Raising a lower bound with T1 and T2 operators, a few at a time: 5 electrons in 4 orbitals of the ketenyl radical with its C2–O bond stretched to 2.05 Å

The ketenyl radical (C₂HO, SMILES [CH]=C=O, with its heavy atoms numbered from the left), with its C2–O bond stretched from 1.18 to 2.05 Å. It lies along z. We keep 5 electrons in 4 localized ROHF/cc-pVDZ orbitals of the doublet, and freeze the other 16. Filled in the mean field: 1 = px(O), 2 = σ(C2–O). Half filled: 3 = py(O). Empty: 4 = σ*(C2–O).

Let a_p and b_p remove an up and a down electron from orbital p, and E_pq = a_p†a_q + b_p†b_q. Then H = Σ h_pq E_pq + ½ Σ (pq|rs) (E_pq E_rs − δ_qr E_ps) is defined by these rounded integrals, with h_pq = h_qp and (pq|rs) = (qp|rs) = (rs|pq). Any others are set to zero. That can drop small repulsion integrals. With that and the rounding, this H is only a model of the active space. Energies are in millihartree.
h11 = −3096, h22 = −2636, h33 = −3126, h44 = −2415, h24 = 627
(11|11) = 804, (11|22) = 507, (11|33) = 734, (11|44) = 531, (22|22) = 551, (22|33) = 512, (22|44) = 555, (33|33) = 828, (33|44) = 538, (44|44) = 589
(12|12) = 23, (13|13) = 41, (14|14) = 23, (23|23) = 22, (24|24) = 208, (34|34) = 24
(11|24) = −209, (22|24) = −27, (33|24) = −214, (44|24) = −29
(12|14) = −21, (23|34) = −22

E₀ is the lowest energy of this finite-basis H for 5 electrons with total spin 1/2. ⟨H⟩ is linear in the moments γ_pq = ⟨E_pq⟩ and Γ(pq|rs) = ⟨E_pq E_rs⟩ − δ_qr γ_ps, the spin-free one- and two-electron reduced density matrices (RDMs). As H is real, we can take the state to be real, with γ_pq = γ_qp and Γ(pq|rs) = Γ(rs|pq) = Γ(qp|sr). Minimizing ⟨H⟩ over all values of the moments that meet a chosen set of necessary conditions is a semidefinite program, and gives a lower bound (the variational 2-RDM method, or bootstrap).

Our operators are the excitations E_pq, the triplet excitations M_pq = √6 b_p†a_q, the singlet pairs S_pq = b_q a_p + b_p a_q, the triplet pairs T_pq = √6 a_q a_p, the hole pairs S† and T†, and c_p = √2 a_p and c†. The square roots only clear fractions. Averaging a state over all directions of its spin leaves γ and Γ unchanged, so we always do so, for trial states too. Then γ and Γ determine the averages of our operators' products, through ⟨a_p†a_q⟩ = γ_pq/2, ⟨a_p†b_r†b_s a_q⟩ = [2Γ(pq|rs) + Γ(ps|rq)]/6 and ⟨a_p†a_r†a_s a_q⟩ = [Γ(pq|rs) − Γ(ps|rq)]/6, and the same with a and b exchanged.

The N-representability conditions that we impose are:
- Sum rules, two for the number of electrons and one for the total spin: Σ γ_pp = 5, Σ_r Γ(pq|rr) = 4γ_pq and Σ Γ(pq|qp) = −4.
- The square O†O has ⟨O†O⟩ ≥ 0 for every real combination O of the operators in a chosen basis, so that their moment matrix ⟨A†B⟩ is positive semidefinite. It has a block for each type of operator, and the constant 1 counts as type E. Complete blocks give the P (S, T), Q (S†, T†) and G (E, M) conditions.

For a cubic operator O, the three-body terms cancel in the anticommutator {O†, O} = O†O + OO†, which we take as its square. So ⟨{O†, O}⟩ ≥ 0 is one more condition on the same moments (Erdahl). Cubic operators in the basis get blocks of their own, with entries ⟨{A†, B}⟩. The blocks Ec and Ma hold the products E_pq c_r (spin 1/2) and M_pq a_r (spin 3/2), and if complete they give the T2 condition. Sc and Ta hold S_pq c_r (spin 1/2) and T_pq a_r (spin 3/2), and give T1. Not all are independent, as S_pq c_r + S_qr c_p + S_rp c_q = 0. As in the T2′ condition, block Ec can also take linear operators L′ and L″, through ⟨(O + L′)†(O + L′) + (O + L″)(O + L″)†⟩ ≥ 0. We still write this as ⟨{O†, O}⟩, counting L′ and L″ among O's terms and marking them, as in c1′ and c1″.

This H is small enough to diagonalize, so we do that first. To make a trial state, we take the main kets of the exact lowest state, and optimize and round their amplitudes. This trial state, which we don't normalize, gives an upper bound. In its kets, pq creates the singlet pair a_p†b_q† + a_q†b_p†, pp creates a_p†b_p†, and a lone p creates a_p†.
ψ = 200|11 22 3⟩ − 61|11 44 3⟩ + 28|11 23 4⟩ + 14|11 24 3⟩ − 5|22 44 3⟩
Its energy is U ≈ −8892.683, and its correlation energy, counted from its first ket, is 69. The orbitals hold 2.00, 1.81, 1.00 and 0.19 electrons. By the gap we mean U minus the lower bound, and by a gain or loss a rise or fall of the lower bound. We also use E₀ to judge our progress and decide when to stop.

We start with every linear and quadratic operator in the basis. The bound is then −8896.30.

At each step we look for single operators or small groups that would rule out the current minimizer, and shortlist them, mainly by cheap estimates that use ψ. We try each candidate by solving again, and keep the one that raises the bound most per operator. Those that we show or work through are picked afterwards: the winner, and a sample that favours large gains and violations. Choices are made before rounding, and ties or very near ties are broken arbitrarily. Gains, losses and computed bounds follow from the rounded gaps, so a very small gain or loss shows as zero. Moments, matrix entries, weights and other diagnostics are each rounded from unrounded values, so they can disagree in the last digits, or show as zero when small. Numbers are computed in floating point unless they are called proved. Proved bounds are rounded outwards, and the windows between them come from the printed numbers, as do percentages. By the minimizer we mean the optimal moments, taken near their analytic centre if they aren't unique.

The dual solution is a certificate: it writes ⟨H⟩ as the bound plus nonnegative terms, such as weighted squares. A term's slack is its value in ψ, so the slacks add up to the gap and show where the bound, or ψ, falls short. In a tight certificate, an operator's square can therefore have a large weight only if the operator nearly annihilates ψ. A certificate's split into squares isn't unique, so squares that we quote in different places can come from different splits. If a square averages to −v at the minimizer, forcing it up to zero should raise the bound by about kv²/2, where k is its stiffness. A new operator often gains more than that, since it allows other squares too. One extra solve gives the stiffness of every square: 1/k = gᵀ(∇²Φ)⁻¹g, where g is the gradient of that average with respect to the independent moments, and Φ = −μ Σ log det is the interior-point solver's barrier, summed over the blocks and scalar inequalities, at the central path's point with μ = gap/200.

Step 1. The gap is 3.62. We try 22 candidates, and show 9.
Slack in each block or other part of the certificate, leaving out any that rounds to zero: E 0.24, M 2.02, S 0.20, S† 1.13, T† 0.03.
Terms with most slack, taking at most one from each block: the square of M24 − 0.3 M42 + 0.15 M33 − 0.14 M44 + … with weight 79 has 2.0; the square of S23† − 0.36 S34† with weight 11 has 0.8.
(a) The minimizer has Γ(44|44) = 0.196 (0.167 in ψ) and Γ(23|34) = 0.32 (0.24 in ψ; coefficient −44 in ⟨H⟩, counting every term with this moment). For A = M42a4 and B = M33a4,
⟨{A†, A}⟩ = 3γ44 − Γ(22|44) − 2Γ(24|42) − 3Γ(44|44) = 0.06
⟨{A†, B}⟩ = −2Γ(23|34) − Γ(24|33) = −0.65, ⟨{B†, B}⟩ = 3γ33 − 3Γ(33|33) − Γ(33|44) − 2Γ(34|43) = 2.91
So O = A + 0.2B has ⟨{O†, O}⟩ = −0.084, against 0.027 in ψ.
Adding M33a4 and M42a4 would give the enlarged matrix the lowest eigenvalue −0.081, whose eigenvector's square has stiffness 340, which suggests a gain of 1.1. They gain 1.10, though neither helps alone.
(b) The minimizer has Γ(23|34) = 0.324 (0.24 in ψ; coefficient −44 in ⟨H⟩), Γ(23|32) = −0.894 (−0.878 in ψ; coefficient 22 in ⟨H⟩), Γ(33|44) = 0.221 (0.193 in ψ), γ33 = 1.017, Γ(22|22) = 1.77, Γ(22|24) = 0.000, Γ(22|33) = 1.82, Γ(22|44) = 0.025 and Γ(24|33) = 0.002. For O = E32c4 + 0.3 E32c2,
⟨{O†, O}⟩ = [2γ33 + Γ(22|44) + 2Γ(23|32) − Γ(33|44)] + 0.09[γ33 + Γ(22|22) − Γ(22|33)] + 0.6[Γ(22|24) − Γ(23|34) − Γ(24|33)] = 0.050 + 0.087 − 0.196 = −0.059, against 0.021 in ψ.
Adding E32c2 and E32c4 would give eigenvalue −0.053 and stiffness 160, so we expect 0.22. They gain 0.34, though neither helps alone.
(c) The minimizer has Γ(23|34) = 0.32 (0.24 in ψ; coefficient −44 in ⟨H⟩) and γ44 = 0.211 (0.193 in ψ). For A = S23c4, B = S34c2 and C = S44c3,
⟨{A†, A}⟩ = 4 − 2γ22 − 2γ33 − 2γ44 + 2Γ(22|33) + Γ(22|44) + 2Γ(23|32) + Γ(33|44) = 0.06
⟨{A†, B}⟩ = −2 + γ22 + γ33 + γ44 − Γ(22|33) − Γ(23|32) + Γ(24|42) − Γ(33|44) − Γ(34|43) = −0.05, ⟨{B†, B}⟩ = 4 − 2γ22 − 2γ33 − 2γ44 + Γ(22|33) + Γ(22|44) + 2Γ(33|44) + 2Γ(34|43) = 0.06
⟨{A†, C}⟩ = 2γ24 − 2Γ(23|34) − 2Γ(24|33) − 2Γ(24|44) = −0.64, ⟨{B†, C}⟩ = 2γ24 + 2Γ(23|34) − 2Γ(24|44) = 0.66, ⟨{C†, C}⟩ = 8 − 4γ33 − 8γ44 + 4Γ(33|44) + 4Γ(44|44) = 3.91
So O = A − B + 0.3C has ⟨{O†, O}⟩ = −0.21, against 0.082 in ψ.
Adding S23c4, S34c2 and S44c3 would give eigenvalue −0.10 and stiffness 44, so we expect 0.22. They gain 0.28, though none of them helps alone.
Gains from other candidates: E32c2, E32c4 and E34c2 → 0.36; E32c4 and E34c4 → 0.23; E34c2 and E34c4 → 0.16; M22a4 and M32a3 → 0.55; S11c4, S22c4 and S44c2 → 0.68; S22c3, S34c2 and S44c3 → 0.24.
We keep M33a4 and M42a4. The new certificate has M33a4 in the square of M42a4 + 0.22 M33a4, with weight 21, and its cross terms with M33a4 supply −18 of the coefficient −44 of Γ(23|34) in ⟨H⟩.

Step 2. The gap is 2.520. We try 22 candidates, and show 9.
Slack by part: E 0.24, M 1.19, S 0.27, S† 0.14, T† 0.01, Ma 0.67.
Terms with most slack: the square of M24 − 0.29 M42 + 0.25 M11 + 0.16 M33 + … with weight 54 has 1.2; the square of M42a4 + 0.22 M33a4 with weight 21 has 0.7; the square of S44 + 0.92 S24 + 0.31 S22 + 0.07 S33 + … with weight 54 has 0.26.
(a) The minimizer has Γ(22|33) = 1.97 (1.81 in ψ). For A = E34c2 and B = E32c4,
⟨{A†, A}⟩ = 2γ33 − Γ(22|33) + Γ(22|44) + 2Γ(34|43) = 0.0434
⟨{A†, B}⟩ = −γ33 − Γ(23|32) + Γ(24|42) − Γ(34|43) = −0.0672, ⟨{B†, B}⟩ = 2γ33 + Γ(22|44) + 2Γ(23|32) − Γ(33|44) = 0.091
So O = A + 0.7B has ⟨{O†, O}⟩ = −0.0061, against 0.0079 in ψ.
Adding E32c4 and E34c2 would give eigenvalue −0.0040 and stiffness 2200, so we expect 0.018. They gain 0.024, though neither helps alone.
(b) The minimizer has Γ(12|41) = 0.05 (0.00 in ψ; coefficient −42 in ⟨H⟩) and Γ(44|44) = 0.179 (0.167 in ψ). For A = M42a4, B = M11a4 and C = M33a4,
⟨{A†, A}⟩ = 3γ44 − Γ(22|44) − 2Γ(24|42) − 3Γ(44|44) = 0.128
⟨{A†, B}⟩ = −Γ(11|24) − 2Γ(12|41) = −0.099, ⟨{B†, B}⟩ = 3γ11 − 3Γ(11|11) − Γ(11|44) − 2Γ(14|41) = 0.25
⟨{A†, C}⟩ = −2Γ(23|34) − Γ(24|33) = −0.59, ⟨{B†, C}⟩ = −Γ(11|33) − 2Γ(13|31) = 0, ⟨{C†, C}⟩ = 3γ33 − 3Γ(33|33) − Γ(33|44) − 2Γ(34|43) = 2.69
So O = A + 0.3B + 0.2C has ⟨{O†, O}⟩ = −0.037, against 0.027 in ψ.
Adding M11a4 would give eigenvalue −0.033 and stiffness 540, so we expect 0.29. It gains 0.441.
(c) The minimizer has Γ(22|33) = 1.97 (1.81 in ψ) and Γ(34|43) = −0.11 (−0.07 in ψ; coefficient 24 in ⟨H⟩). For A = E34c2, B = E32c2 and C = E34c4,
⟨{A†, A}⟩ = 2γ33 − Γ(22|33) + Γ(22|44) + 2Γ(34|43) = 0.043
⟨{A†, B}⟩ = Γ(22|24) + Γ(23|34) = 0.29, ⟨{B†, B}⟩ = γ33 + Γ(22|22) − Γ(22|33) = 0.88
⟨{A†, C}⟩ = −Γ(23|34) − Γ(24|33) + Γ(24|44) = −0.30, ⟨{B†, C}⟩ = Γ(24|24) = −0.55, ⟨{C†, C}⟩ = γ33 − Γ(33|44) + Γ(44|44) = 1.04
So O = A − 0.2B + 0.2C has ⟨{O†, O}⟩ = −0.072, against 0.0058 in ψ.
Adding E32c2, E34c2 and E34c4 would give eigenvalue −0.067 and stiffness 140, so we expect 0.31. They gain 0.152, though none of them helps alone.
Gains from other candidates: E32c2 and E34c2 → 0.080; E34c2 and E34c4 → 0.068; M11a2 → 0.088; S11c2 and S44c2 → 0.082; S11c4, S22c4 and S33c4 → 0.074; S22c3, S34c2 and S44c3 → 0.118.
We keep M11a4, which takes two electrons from px(O) and σ*(C2–O) and puts one into px(O). The new certificate has M11a4 in the square of M42a4 + 0.22 M33a4 + 0.2 M11a4, with weight 39, and its cross terms with M11a4 supply −32 of the coefficient −42 of Γ(12|41) in ⟨H⟩.

Step 3. The gap is 2.079. We try 22 candidates, and show 8.
The minimizer has Γ(23|34) = 0.32 (0.24 in ψ; coefficient −44 in ⟨H⟩) and Γ(34|43) = −0.097 (−0.070 in ψ; coefficient 24 in ⟨H⟩). For A = S34c2, B = S22c3 and C = S44c3,
⟨{A†, A}⟩ = 4 − 2γ22 − 2γ33 − 2γ44 + Γ(22|33) + Γ(22|44) + 2Γ(33|44) + 2Γ(34|43) = 0.05
⟨{A†, B}⟩ = 2γ24 − 2Γ(22|24) − 2Γ(23|34) − 2Γ(24|33) = −0.64, ⟨{B†, B}⟩ = 8 − 8γ22 − 4γ33 + 4Γ(22|22) + 4Γ(22|33) = 3.89
⟨{A†, C}⟩ = 2γ24 + 2Γ(23|34) − 2Γ(24|44) = 0.64, ⟨{B†, C}⟩ = 4Γ(24|24) = −2.16, ⟨{C†, C}⟩ = 8 − 4γ33 − 8γ44 + 4Γ(33|44) + 4Γ(44|44) = 3.84
So O = A + 0.1B − 0.1C has ⟨{O†, O}⟩ = −0.086, against 0.0058 in ψ.
Adding S22c3, S34c2 and S44c3 would give eigenvalue −0.085 and stiffness 37, so we expect 0.13. They gain 0.095, though none of them helps alone.
Other candidates:
add | lowest eigenvector of the enlarged matrix | eigenvalue −v | eigenvector's square in ψ | k | kv²/2 | gain
E23c3 | E23c3 | −0.0018 | 0 | 140 | <0.001 | 0.002
E32c2, E34c2, E34c4 | E34c2 + 0.2 E34c4 − 0.2 E32c2 | −0.085 | 0.0058 | 45 | 0.16 | 0.113
M22a3, M23a4 | M22a3 − 0.1 M23a4 | −0.064 | 0.0074 | 41 | 0.084 | 0.048
M22a3, M42a3 | M22a3 + 0.1 M42a3 | −0.064 | 0.0073 | 40 | 0.082 | 0.048
M32a3 | M42a4 + 0.2 M33a4 + 0.1 M11a4 − 0.05 M32a3 | −0.0055 | 0.033 | 4800 | 0.073 | 0.124
S22c3, S34c2 | S34c2 + 0.2 S22c3 | −0.054 | 0.023 | 36 | 0.052 | 0.050
S23c4, S24c3 | 0.9 S24c3 + 0.3 S23c4 | −0.013 | 0.0093 | 130 | 0.011 | 0.017
We keep M32a3, which takes two electrons from σ(C2–O) and py(O) and puts one into py(O).

Step 4. The gap is 1.955. We try 22 candidates, and show 10.
(a) The minimizer has Γ(33|44) = 0.210 (0.193 in ψ) and Γ(22|33) = 1.820 (1.808 in ψ). For A = M32a4,
⟨{A†, A}⟩ = 3γ33 − 2Γ(22|33) + Γ(22|44) − Γ(23|32) − Γ(24|42) − 2Γ(33|44) − Γ(34|43) = −0.012
So O = A has ⟨{O†, O}⟩ = −0.012, against 0.0017 in ψ.
Adding M32a4 would give eigenvalue −0.012 and stiffness 190, so we expect 0.014. It gains 0.020.
(b) The minimizer has Γ(23|34) = 0.32 (0.24 in ψ; coefficient −44 in ⟨H⟩) and γ44 = 0.207 (0.193 in ψ). For A = S23c4, B = S22c3 and C = S44c3,
⟨{A†, A}⟩ = 4 − 2γ22 − 2γ33 − 2γ44 + 2Γ(22|33) + Γ(22|44) + 2Γ(23|32) + Γ(33|44) = 0.105
⟨{A†, B}⟩ = 2γ24 − 2Γ(22|24) + 2Γ(23|34) = 0.63, ⟨{B†, B}⟩ = 8 − 8γ22 − 4γ33 + 4Γ(22|22) + 4Γ(22|33) = 3.92
⟨{A†, C}⟩ = 2γ24 − 2Γ(23|34) − 2Γ(24|33) − 2Γ(24|44) = −0.63, ⟨{B†, C}⟩ = 4Γ(24|24) = −2.16, ⟨{C†, C}⟩ = 8 − 4γ33 − 8γ44 + 4Γ(33|44) + 4Γ(44|44) = 3.83
So O = A − 0.1B + 0.1C has ⟨{O†, O}⟩ = −0.026, against 0.0058 in ψ.
Adding S22c3, S23c4 and S44c3 would give eigenvalue −0.027 and stiffness 44, so we expect 0.016. They gain 0.016, though none of them helps alone. The new minimizer satisfies this square mainly by moving Γ(23|32) from −0.879 to −0.865.
(c) The minimizer has Γ(23|34) = 0.32 (0.24 in ψ; coefficient −44 in ⟨H⟩) and Γ(22|44) = 0.050 (0.028 in ψ). For A = M22a4 and B = M32a3,
⟨{A†, A}⟩ = 3γ22 − 3Γ(22|22) − Γ(22|44) − 2Γ(24|42) = 0.108
⟨{A†, B}⟩ = −2Γ(23|34) − Γ(24|33) = −0.630, ⟨{B†, B}⟩ = 3γ33 − Γ(22|33) − 2Γ(23|32) − 3Γ(33|33) = 2.92
So O = A + 0.2B has ⟨{O†, O}⟩ = −0.027, against 0.027 in ψ.
Adding M22a4 would give eigenvalue −0.031 and stiffness 230, so we expect 0.11. It gains 0.217.
Gains from other candidates: E32c2 and E32c4 → 0.002; E32c2, E32c4 and E34c4 → 0.027; E32c4 and E34c4 → 0.001; M22a3, M23a4 and M42a3 → 0.010; S11c2 and S44c2 → 0.079; S22c3, S34c2 and S44c3 → 0.002; S44c2 → 0.017.
We keep M22a4, which takes two electrons from σ(C2–O) and σ*(C2–O) and puts one into σ(C2–O). To see why M22a4 and M32a3 go together, note that M22a4|11 23 4⟩ = −M32a3|11 22 3⟩. These kets have amplitudes 28 and 200 in ψ, so they cancel in M22a4 + 0.14 M32a3. Its square averages to 0.026 in ψ, against 0.10 for M22a4 alone. The new certificate has M22a4 in the square of M42a4 − 0.88 M22a4 + 0.23 M33a4 − 0.22 M32a3 + 0.12 M11a4, with weight 12, and its cross terms with M22a4 supply 4.8 of the coefficient 23 of Γ(12|21) in ⟨H⟩.

Step 5. The gap is 1.738. We try 25 candidates, and show 6.
Slack by part: E 0.01, S 0.17, S† 0.03, Ma 1.53.
Gains from some candidates: E32c2, E32c4, E34c2 and E34c4 → 0.157; M11a2 → 0.013; M22a3, M23a4 and M42a3 → 0.025; S22c3, S24c3, S34c2 and S44c3 → 0.150; S22c3, S34c2 and S44c3 → 0.047; S34c2 and S44c3 → 0.010.
A larger group can help where its members can't. So when progress is slow, we may also add many of a block's operators at once, and repeatedly drop those that the certificate needs least. Of the groups along the way that are small enough for one step (never over 14) and keep over 15% of the gain that the pruning starts with, we take the one that gains most per operator. Blocks that are hardly violated or lack fewer than four operators are left out. A dash means that the operators added gain too little to be worth pruning, or that pruning left no such group. In block Ec the pruning starts from only 64 of the missing operators.
block | lowest eigenvalue if complete | missing operators | gain from all | group left by pruning | its gain | per operator
Ec | −0.056 | 72 | 1.713 | E11c4, E12c1, E14c1, E22c2, E22c4, E24c4, E32c3, E33c4, E34c3, E41c1, E42c2, E44c2, E44c4, c2′ | 1.566 | 0.112
Ma | −0.040 | 19 | 0.231 | M11a2, M11a3, M22a3, M23a4, M42a3, M43a4 | 0.230 | 0.038
Sc | −0.077 | 24 | 0.360 | S11c2, S11c4, S22c3, S22c4, S23c4, S33c2, S34c2, S44c2, S44c3 | 0.355 | 0.039
We keep E11c4, E12c1, E14c1, E22c2, E22c4, E24c4, E32c3, E33c4, E34c3, E41c1, E42c2, E44c2, E44c4 and c2′.

Step 6. The gap is 0.172. We try 22 candidates, and show 6.
Slack by part: E 0.002, S 0.018, S† 0.040, Ec 0.112.
Terms with most slack: the square of c2′ + 0.75 E44c4 − 0.73 E22c2 + 0.66 E22c4 + … with weight 65 has 0.112; the square of S13† with weight 50 has 0.028.
add | eigenvector | −v | in ψ | k | kv²/2 | gain
E11c2 | 0.6 c2′ − 0.4 E22c2 + 0.3 E44c4 − 0.09 E11c2 + … | −0.00031 | 0.00039 | 52000 | 0.002 | 0.016
E24c2 | 0.6 E24c2 − 0.5 c2′ + 0.4 E22c2 − 0.3 E44c4 + … | −0.0032 | 0.00049 | 7200 | 0.037 | 0.036
E42c4 | 0.8 E42c4 + 0.5 E44c2 − 0.1 E22c2 − 0.1 E44c4 + … | −0.0061 | 0.00055 | 2500 | 0.047 | 0.056
c2″ | 0.7 c2″ − 0.4 c2′ + 0.3 E22c2 − 0.2 E24c4 + … | −0.0015 | 0.00049 | 60000 | 0.068 | 0.068
M22a3, M23a4 | M22a3 − 0.08 M23a4 | −0.024 | 0.0057 | 100 | 0.029 | 0.024
S22c3, S24c3, S34c2 | 0.8 S34c2 − 0.6 S24c3 + 0.1 S22c3 | −0.043 | 0.013 | 38 | 0.035 | 0.042
We keep c2″.

With 20 operators added, the bound is −8892.787 and the gap is 0.104. We stop here, because little is left to gain in this way.

To judge what completing one block would gain, we can add up kv²/2 over the negative eigenvectors that it would have at the last minimizer:
block | lowest eigenvalue | Σ kv²/2 | gain
Ec | −0.022 | 0.088 | 0.079
Ma | −0.025 | 0.025 | 0.024
Sc | −0.040 | 0.031 | 0.050
Ta | 0.0017 | 0 | 0.000
Completing every cubic block would leave a gap of 0.010.

The sum-of-squares certificate for the conditions that we chose, rounded to rational numbers and verified in exact arithmetic, proves E₀ ≥ −8892.788. These are some of its main squares:
weight | operator | slack
176 | E24 + 0.31 E42 + 0.16 E44 − 0.44 + … | 0.005
38 | S33† − 0.32 S24† + 0.27 S11† + 0.11 S22† + … | 0.0003
27 | S11† − 0.33 S24† + 0.17 S22† + 0.08 S44† | 0.001
18 | S44 + 0.3 S22 + 0.24 S33 + 0.24 S24 + … | 0.016
10 | S24† + 0.8 S22† + 0.24 S44† | <0.0001
37 | E44c4 + 0.91 E22c4 + 0.88 c2′ − 0.78 c2″ + … | 0.054
Since S11† puts an electron into the nearly full px(O), it nearly annihilates ψ, and its square averages to only 0.0022 there.
Note that S44|11 44 3⟩ = S22|11 22 3⟩. These kets have amplitudes −61 and 200 in ψ, so they cancel in S44 + 0.3 S22. Its square averages to 0.0025 in ψ, against 0.33 for S44 alone.
Note that S22†|11 44 3⟩ = S44†|11 22 3⟩. These kets have amplitudes −61 and 200 in ψ, so they cancel in S22† + 0.3 S44†. Its square averages to 0.0001 in ψ, against 0.33 for S22† alone.

With the trial state, we have proved −8892.788 ≤ E₀ ≤ −8892.682, a window of 0.106, or 0.15% of ψ's correlation energy. Our earlier diagonalization gave E₀ ≈ −8892.684, so the lower bound is off by 0.104 and the upper by 0.002.